A donor in a parabolic wire

The confinement has ω_x = 0.5 and ω_y = 1. In effective atomic units and without spin, H = ½p² + 0.125x² + ½y² − 1/r. Enclose E, the lowest level with odd parity under x → −x, even parity under y → −y and odd parity under z → −z, in the 3D continuum.

Bounds, including intermediate ones, are rounded outwards (lower ones down, upper ones up), and each ε up to which W ≥ 0 is proved is rounded down. Gaps and percentages come from the printed numbers.

Expanded, H = H₀ − 1/r with H₀ = ½p² + 0.125x² + ½y². Its normal modes have Ω = 0.5 along x, with one quantum of 0.5 for the odd parity; Ω = 1 along y, and motion along z is free. So its spectrum in the sector starts at E₀ = 1.25.

Dropping the harmonic terms leaves the Coulomb level n = 3, so E ≥ −1/18. Giving 0.135p² to the attraction puts its level n = 3 at −(1/18)/0.27. Then H₀ − 0.135p² starts at 1.25·√0.73 ≥ 1.0680. Together, E ≥ 0.8622. From above, the trial function r² e^(−λr) with nℓ, abs(m) = 3d, 1 has ⟨H⟩ = 0.5λ² − (1/3)λ + 1.75/λ², and λ = 1.5 gives E ≤ 1.4028.

To prove E ≥ ε, show that H − ε has no negative eigenvalue. For a share t of the kinetic energy, write H − ε = [t(p² + λ²)/2 − 1/r] + W. The bracket is diagonal in the Sturmians, which are Coulomb functions with the common exponent λ and ⟨1/r⟩ = 1. Its entries are tλn − 1, with n = radial nodes + ℓ + 1, so only the first few are negative. If W ≥ 0, then W ≥ WP(PWP)⁻¹PW for any projector P (Aronszajn), and with P on a few Sturmians that leaves a finite matrix. For one function φ, with w = ⟨s, Wφ⟩ on each Sturmian s, the determinant changes sign, so that one negative eigenvalue is lifted, if ⟨φ, Wφ⟩ + Σw²/(tλn − 1) < 0. Sturmians left out of a table have w = 0.

Take t = 0.151, λ = 1.8 and ε = 0.89. Then H₀ − 0.0755p² starts at 1.25·√0.849 ≥ 1.1517. That is at least ε + tλ²/2 = 1.13462, so W ≥ 0. For the single Sturmian φ with nℓ, abs(m) = 3d, 1,
  Wφ = [4.5846/r − 2.51 + 0.125x² + ½y²]φ.
The table has each operator's element between s and φ at λ = 1. By scaling, w is their sum with the weights −2.51/1.8 ≈ −1.3944, 0.125/1.8³ ≈ 0.021433 and 0.5/1.8³ ≈ 0.085734, plus 4.5846 for s = φ.
s (nℓ, abs(m)) | overlap | x² | y² | w | tλn − 1 | w²/(tλn − 1)
3d, 1 | 3 | 18 | 6 | 1.302 | −0.1846 | −9.183
4d, 1 | −√6/2 | −9√6 | −3√6 | 0.6053 | 0.0872 | 4.202
5d, 1 | 0 | 18√21/7 | 6√21/7 | 0.5893 | 0.359 | 0.9673
5g, 3 | 0 | 15√2/2 | −15√2/2 | −0.6820 | 0.359 | 1.296
5g, 1 | 0 | −45√14/14 | −15√14/14 | −0.6015 | 0.359 | 1.008
6d, 1 | 0 | −9√14/14 | −3√14/14 | −0.1203 | 0.6308 | 0.02294
6g, 3 | 0 | −3√5/2 | 3√5/2 | 0.2157 | 0.6308 | 0.07376
6g, 1 | 0 | 9√35/14 | 3√35/14 | 0.1902 | 0.6308 | 0.05735
The last column and ⟨φ, Wφ⟩ = 1.302 add up to −0.25 < 0. That lifts the bracket's only negative entry, so E ≥ 0.89.

Now P takes all Sturmians with n ≤ N. The upper bound is Rayleigh–Ritz's in the same shells, with its own λ, and both are checked in interval arithmetic.
N | functions | λ | t | lower | upper | gap/binding | seconds, given λ
3 | 1 | 1.6 | 0.18 | 0.90 | 1.41 | 2.4 | 0.01
4 | 2 | 1.3 | 0.22 | 0.91 | 1.34 | 2.0 | 0.01
5 | 5 | 1.8 | 0.13 | 0.955 | 1.15 | 0.91 | 0.01
7 | 14 | 2 | 0.099 | 0.984 | 1.078 | 0.44 | 0.01
9 | 30 | 2 | 0.093 | 1.003 | 1.053 | 0.23 | 0.01
12 | 70 | 2 | 0.086 | 1.021 | 1.0427 | 0.10 | 0.02
16 | 168 | 2.5 | 0.058 | 1.0310 | 1.0370 | 0.028 | 0.07
22 | 440 | 2.5 | 0.057 | 1.03488 | 1.03560 | 0.0034 | 0.5
The binding energy obeys 0.21440 ≤ E₀ − E ≤ 0.21512, and relative gaps use its lower end. The earlier lower bounds fall short of the best upper one by 509% (free atom), 81% (shared kinetic energy) and 68% (one-function projection).

Keeping only the lowest angular momenta, at N = 16 and the same λ, with t searched afresh:
max ℓ | its weight in ψ at N = 22 (uncertified) | lower | upper
2 | 0.6191 | 0.90 | 1.31
4 | 0.2540 | 0.956 | 1.126
6 | 0.0856 | 0.989 | 1.072
8 | 0.0279 | 1.008 | 1.052
10 | 0.0091 | 1.020 | 1.0425

At N = 16 and λ = 2.5, a small t leaves more Sturmians with tλn < 1, and a large t makes W ≥ 0 fail sooner:
t | 1/(tλ) | W ≥ 0 is proved up to ε = | lower
0.006 | 66.7 | 1.2274 | none found
0.01 | 40.0 | 1.2124 | none found
0.03 | 13.3 | 1.1373 | 0.944
0.058 | 6.90 | 1.0319 | 1.0310
0.11 | 3.64 | 0.8354 | 0.835

The best Ritz function's moments (uncertified), with the first trial's in brackets, are ⟨1/r⟩ ≈ 0.321 (0.500), ⟨x²⟩ ≈ 2.82 (2.67), ⟨y²⟩ ≈ 0.491 (0.889) and ⟨z²⟩ ≈ 11.8 (2.67).

Other levels, bounded the same way:
sector | level | lower | upper | level − E ≥ | ≤
even in x, even in y, even in z | 1 | −0.17269 | −0.17267 | −1.20829 | −1.20755
even in x, even in y, odd in z | 1 | 0.47246 | 0.47274 | −0.56314 | −0.56214
odd in x, even in y, even in z | 1 | 0.76374 | 0.76375 | −0.27186 | −0.27113

Varying a factor on the confining frequencies:
factor | E₀ | binding at least | at most
0.3 | 0.375 | 0.15494 | 0.15496
0.7 | 0.875 | 0.19551 | 0.19591
1 | 1.25 | 0.21440 | 0.21512
1.4 | 1.75 | 0.2322 | 0.2368